Temple's bound with a proved gap for a 12-site piece of the triangular lattice in the Hubbard model

The sites, with one orbital each, lie on a triangular grid:

   1   2
 3   4       5   6
   7   8   9  10
    11  12

The 20 nearest-neighbour bonds are 1–2, 3–4, 5–6, 7–8–9–10, 11–12, 1–3, 1–4, 2–4, 3–7, 4–7, 4–8, 5–9, 5–10, 6–10, 7–11, 8–11, 8–12 and 9–12. The Hamiltonian is H = −Σ tᵢⱼhᵢⱼ + U Σ nᵢ↑nᵢ↓, where hᵢⱼ = Σσ (c†ᵢσ cⱼσ + h.c.) hops along a bond. The hopping tᵢⱼ is 0.3 on 1–3, and 1 on the other bonds, with U = 3.

With four electrons and total spin 0, this finite lattice model has 1,716 multiplets, with energies E₀ ≤ E₁ ≤ …. We bound E₀ from both sides, using only products of the Hamiltonian with vectors.

Bounds are rounded outwards: lower ones (including Temple's ρ) down, and upper ones (the mean energies) up. Differences and percentages come from the printed numbers.

Temple's inequality says that a state with mean energy m and variance σ² gives E₀ ≥ m − σ²/(ρ − m), provided that m < ρ ≤ E₁. It follows from ⟨(H − E₀)(H − ρ)⟩ ≥ 0. A Ritz value for E₁ is an upper bound, so it can't serve as ρ. But the repulsion is positive, so no level Eⱼ falls as U grows, and at U = 0 all are known. The one-electron levels are −3.6130, −2.6475, −1.9070, −0.8440, −0.0407, 0.5670, 0.8223, 1, 1.0411, 1.6376, 1.8116 and 2.1726. Listing their occupations from the lowest up, the free singlets begin:

level | occupations | energy
E₀ | 22 | −12.5210
E₁ | 211 | −11.7805
E₂ | 202 | −11.0400
E₃ | 121 | −10.8150
E₄ | 2101 | −10.7175
E₅ | 112 | −10.0745

The free E₁ gives ρ = −11.781, but at U = 3 the best trial state has m = −11.66437459, which is above it. So start from E₂ ≥ −11.041 and raise U in steps, with the start and the steps planned from the numerical low spectrum up to the final U. Eⱼ ≥ x means that at most j levels lie below x, so finding i of them in a window under x leaves at most j − i below the window, there and at all larger U. Residuals verify each value to 10⁻⁴ (0.01 s in all, without the planning).

U | known | eigenvalues found below that | conclusion
2.3 | E₂ ≥ −11.041 | −11.0618 | E₁ ≥ −11.062

So ρ = −11.062 is valid at U = 3. The trial states are Lanczos vectors grown from the free ground singlet, which has Σ⟨nᵢ↑nᵢ↓⟩ = 0.006 + 0.004 + 0.011 + 0.067 + 2×0.052 + 0.016 + 0.040 + 0.053 + 0.065 + 0.012 + 0.014 = 0.392, and so m ≈ −12.5210 + 3×0.392. The tridiagonal matrix begins with −11.35, −1.80, −0.79, 2.41, −1.65 on its diagonal and 1.65, 2.79, 7.04, 5.40 beside it. Lehmann's bound is Temple's for the vector of the same Krylov space that makes it highest. Widths are shares of the 0.319 that m gains in all.

Lanczos steps | m ≥ E₀ | σ² | ρ − m | Temple | width | Lehmann | width
0 | −11.345 | 2.71 | 0.283 | −21.0 | 3027% | −21.0 | 3027%
1 | −11.620 | 0.213 | 0.558 | −12.01 | 122% | −11.98 | 113%
2 | −11.642 | 0.103 | 0.580 | −11.82 | 56% | −11.76 | 37%
3 | −11.653 | 0.0355 | 0.591 | −11.714 | 19% | −11.692 | 12%
4 | −11.658 | 0.0170 | 0.596 | −11.687 | 9.1% | −11.674 | 5.0%
6 | −11.6626 | 0.00678 | 0.6006 | −11.674 | 3.6% | −11.6666 | 1.3%
8 | −11.66391 | 0.00145 | 0.60191 | −11.6664 | 0.78% | −11.66488 | 0.30%
10 | −11.66424 | 0.000539 | 0.60224 | −11.66514 | 0.28% | −11.66451 | 0.085%
12 | −11.664357 | 0.000119 | 0.602357 | −11.66456 | 0.064% | −11.664424 | 0.021%
15 | −11.66437459 | 0.0000045 | 0.60237459 | −11.664383 | 0.0026% | −11.664379 | 0.0014%

Taking E₀ ≈ −11.66437459, after one step the upper bound is off by 0.044 and Temple's by 0.35. The inequality allows the admixed states to sit at ρ, 0.602 above E₀, while their typical excitation energy σ²/(m − E₀) is 0.213/0.044 ≈ 4.8. The numerical E₁ ≈ −10.907 in place of ρ would narrow Temple's last bracket by a factor of 1.26. Temple's last bound is −11.664383, and Lehmann's best gives −11.664379 ≤ E₀ ≤ −11.66437459. This singlet is nondegenerate, with the next at least 0.60237459 higher.